Seven impenetrable particles of unequal masses

Point particles of masses 1, 4, 4, 1, 4, 4 and 1 keep that order in a hard box of length 1. H = −Σ(1/mᵢ)∂ᵢ², and ψ vanishes at every contact, so this is a billiard in a 7-simplex. Bound its ground energy E, in units of π².

Bounds are rounded outwards (lower ones down, upper ones up). Percentages come from the printed bounds.

Equal masses m are free fermions with E = 140/m, and adding mass lowers E, so 35 ≤ E ≤ 140.

Let s₀, …, s₇ be the gaps. Their product φ is positive, and its local energy Hφ/φ, whose minimum is a lower bound (Barta), is 2/(s₀s₁) + 1/(2s₁s₂) + 1/(2s₂s₃) + 2/(s₃s₄) + 1/(2s₄s₅) + 1/(2s₅s₆) + 2/(s₆s₇). Apply AM–GM with the weights (8, 3, 3, 7, 3, 3, 8)/35. The resulting monomial is least at s = (8, 11, 6, 10, 10, 6, 11, 8)/70, so π²E ≥ 8×35³/(6¹²·7⁷·8³²·10²⁰·11²²·12¹²)^(1/35), or E ≥ 48.24.

Dropping the kinetic energy of every (k + 1)-th particle turns it into a wall that may stand anywhere. A block between walls costs e/length², and by Hölder the blocks together cost at least (Σ∛e)³. Unequal blocks are triangles and tetrahedra, certified by finite elements. Their e and all cube roots are rounded down.

k | frozen particles | blocks' masses and e | cost
1 | 1, 3, 5, 7 | (4) 1/4; (1) 1; (4) 1/4 | (0.629 + 1 + 0.629)³ ≥ 11.51
1 | 2, 4, 6 | (1) 1; (4) 1/4; (4) 1/4; (1) 1 | (1 + 0.629 + 0.629 + 1)³ ≥ 34.58
2 | 1, 4, 7 | (4, 4) 5/4; (4, 4) 5/4 | (1.077 + 1.077)³ ≥ 9.993
2 | 2, 5 | (1) 1; (4, 1) 2.812; (4, 1) 2.812 | (1 + 1.411 + 1.411)³ ≥ 55.83
2 | 3, 6 | (1, 4) 2.812; (1, 4) 2.812; (1) 1 | (1.411 + 1.411 + 1)³ ≥ 55.83
3 | 1, 5 | (4, 4, 1) 6.327; (4, 1) 2.812 | (1.849 + 1.411)³ ≥ 34.64
3 | 2, 6 | (1) 1; (4, 1, 4) 6.027; (1) 1 | (1 + 1.819 + 1)³ ≥ 55.69
3 | 3, 7 | (1, 4) 2.812; (1, 4, 4) 6.327 | (1.411 + 1.849)³ ≥ 34.64
3 | 4 | (1, 4, 4) 6.327; (4, 4, 1) 6.327 | (1.849 + 1.849)³ ≥ 50.57

Each particle moves in k of its k + 1 rows, so E ≥ 11.51 + 34.58 ≥ 46.09, E ≥ (9.993 + 55.83 + 55.83)/2 ≥ 60.82 and E ≥ (34.64 + 55.69 + 34.64 + 50.57)/3 ≥ 58.51. From above, try Πsᵃ, with a power a for each gap.

gap | adjacent Σ1/m | a | Σ(1/m)/(2a − 1) | mean s
s₀ | 1 | 3/2 | 1/2 | 4/31 = 0.129
s₁ | 1 + 1/4 = 5/4 | 3/2 | 5/8 | 4/31 = 0.129
s₂ | 1/4 + 1/4 = 1/2 | 5/4 | 1/3 | 3.5/31 = 0.113
s₃ | 1/4 + 1 = 5/4 | 3/2 | 5/8 | 4/31 = 0.129
s₄ | 1 + 1/4 = 5/4 | 3/2 | 5/8 | 4/31 = 0.129
s₅ | 1/4 + 1/4 = 1/2 | 5/4 | 1/3 | 3.5/31 = 0.113
s₆ | 1/4 + 1 = 5/4 | 3/2 | 5/8 | 4/31 = 0.129
s₇ | 1 | 3/2 | 1/2 | 4/31 = 0.129

With Σ(2a + 1) = 31 and the fourth column's sum, Dirichlet's integral gives π²E ≤ 30×29×(25/6)/4. A polynomial factor improves on it:

degree | terms | E ≤ | excess over 60.82 | time
0 | 1 | 91.83 | 51% | 4 ms
1 | 8 | 90.51 | 49% | 4 ms
2 | 36 | 82.19 | 35% | 6 ms
3 | 120 | 80.66 | 33% | 20 ms

So 60.82 ≤ E ≤ 80.66, where the lower bound is that of k = 2. The last trial state has the mean gaps (0.125, 0.135, 0.103, 0.137, 0.137, 0.103, 0.135, 0.125).